Bazley's bounds for two electrons on a sphere around a magnetic monopole

Two electrons on a sphere that is pierced evenly by five flux quanta have H = ½(π₁² + π₂²) + V, with V = 30/r along the chord r, for unit radius. For a radius of 30 bohr the energy is E/900 hartree. The π are kinetic momenta, every Landau level is kept, and there is no Zeeman term. E is the lowest level with total angular momentum 0, whose states are spatially antisymmetric.

Bounds are rounded outwards (lower ones down, upper ones up). Gaps come from the printed numbers.

Write the state as f(r) times the free state in the lowest Landau level. On f, H = 5/2 + K + V, and means ⟨…⟩ have the weight r¹¹ on [0, 2]. Here Krᵏ = ¼k(k + 12) rᵏ − k(k + 10) rᵏ⁻², so Kr² = −24 + 7r² and Kr⁴ = −56r² + 16r⁴. ⟨Krᵏ⟩ = 0 and ⟨r⟩ = 24/13 give ⟨r⁻¹⟩ = 6/11, ⟨r²⟩ = 24/7, ⟨r³⟩ = 32/5, ⟨r⁴⟩ = 12, ⟨r⁵⟩ = 384/17, ⟨r⁶⟩ = 128/3, ⟨r⁷⟩ = 1536/19, ⟨r⁸⟩ = 768/5 and ⟨r⁹⟩ = 2048/7.

K has eigenfunctions f₀ = 1, f₁ = 1 − (7/24)r² and f₂ = 1 − (2/3)r² + (3/28)r⁴, at 0, 7 and 16, and ⟨f₁²⟩ = ⟨1 − (7/12)r² + (49/576)r⁴⟩ = 1 − 2 + 49/48 = 1/48 and ⟨f₂²⟩ = ⟨1 − (4/3)r² + (83/126)r⁴ − (1/7)r⁶ + (9/784)r⁸⟩ = 1 − 32/7 + 166/21 − 128/21 + 432/245 = 1/735. If P projects on the first n, Schwarz's inequality gives Bazley's V ≥ P(PV⁻¹P)⁻¹P. K plus this smaller operator is an n × n matrix with all other levels untouched, so its levels are lower bounds. V⁻¹ = r/30 needs
⟨f₀|r|f₀⟩ = ⟨r⟩ = 24/13
⟨f₀|r|f₁⟩ = ⟨r − (7/24)r³⟩ = 24/13 − 28/15 = −4/195
⟨f₁|r|f₁⟩ = ⟨r − (7/12)r³ + (49/576)r⁵⟩ = 24/13 − 56/15 + 98/51 = 38/1105
⟨f₀|r|f₂⟩ = ⟨r − (2/3)r³ + (3/28)r⁵⟩ = 24/13 − 64/15 + 288/119 = −8/23205
⟨f₁|r|f₂⟩ = ⟨r − (23/24)r³ + (19/63)r⁵ − (1/32)r⁷⟩ = 24/13 − 92/15 + 2432/357 − 48/19 = −172/146965
⟨f₂|r|f₂⟩ = ⟨r − (4/3)r³ + (83/126)r⁵ − (1/7)r⁷ + (9/784)r⁹⟩ = 24/13 − 128/15 + 5312/357 − 1536/133 + 1152/343 = 15128/7201285.
Normalized, V⁻¹ ≈ [[0.06154, −0.004737, −0.0003116], [−0.004737, 0.05502, −0.007328], [−0.0003116, −0.007328, 0.05147]], which is inverted before rounding.
n = 1 gives the level 30/(24/13) ≈ 16.250, but f₁ stays at 7, so only E − 5/2 ≥ 7.
For n = 2, inverting and adding K gives [[16.3584, 1.4084], [1.4084, 25.2956]], with lowest eigenvalue 20.827 − √(4.4686² + 1.4084²) ≈ 16.142, but f₂ stays at 16, so only E − 5/2 ≥ 16.
For n = 3, inverting and adding K gives [[16.363, 1.449, 0.305], [1.449, 25.654, 2.665], [0.305, 2.665, 35.811]], with lowest eigenvalue 16.142 < 27, so E − 5/2 ≥ 16.141.

From above, ⟨1/r − (7/24)r⟩ = 6/11 − 7/13 = 1/143 and ⟨1/r − (7/12)r + (49/576)r³⟩ = 6/11 − 14/13 + 49/90 = 167/12870 give the Ritz matrix [[16.3636, 1.4535], [1.4535, 25.6853]], with lowest eigenvalue 21.02445 − √(4.66085² + 1.4535²) ≈ 16.142. Here are the bounds on E − 5/2, with gaps relative to V's shift of this level, about 16.1.
n | lower | upper | gap
1 | 7.000 | 16.364 | 58%
2 | 16.000 | 16.143 | 0.89%
4 | 16.141721639 | 16.141721687 | 3.0×10⁻⁷%
8 | 16.14172166143 | 16.14172166207 | 4.0×10⁻⁹%
Even functions miss the cusp f′(0)/f(0) = 30/11. Altogether 18.64172166143 ≤ E ≤ 18.64172166207.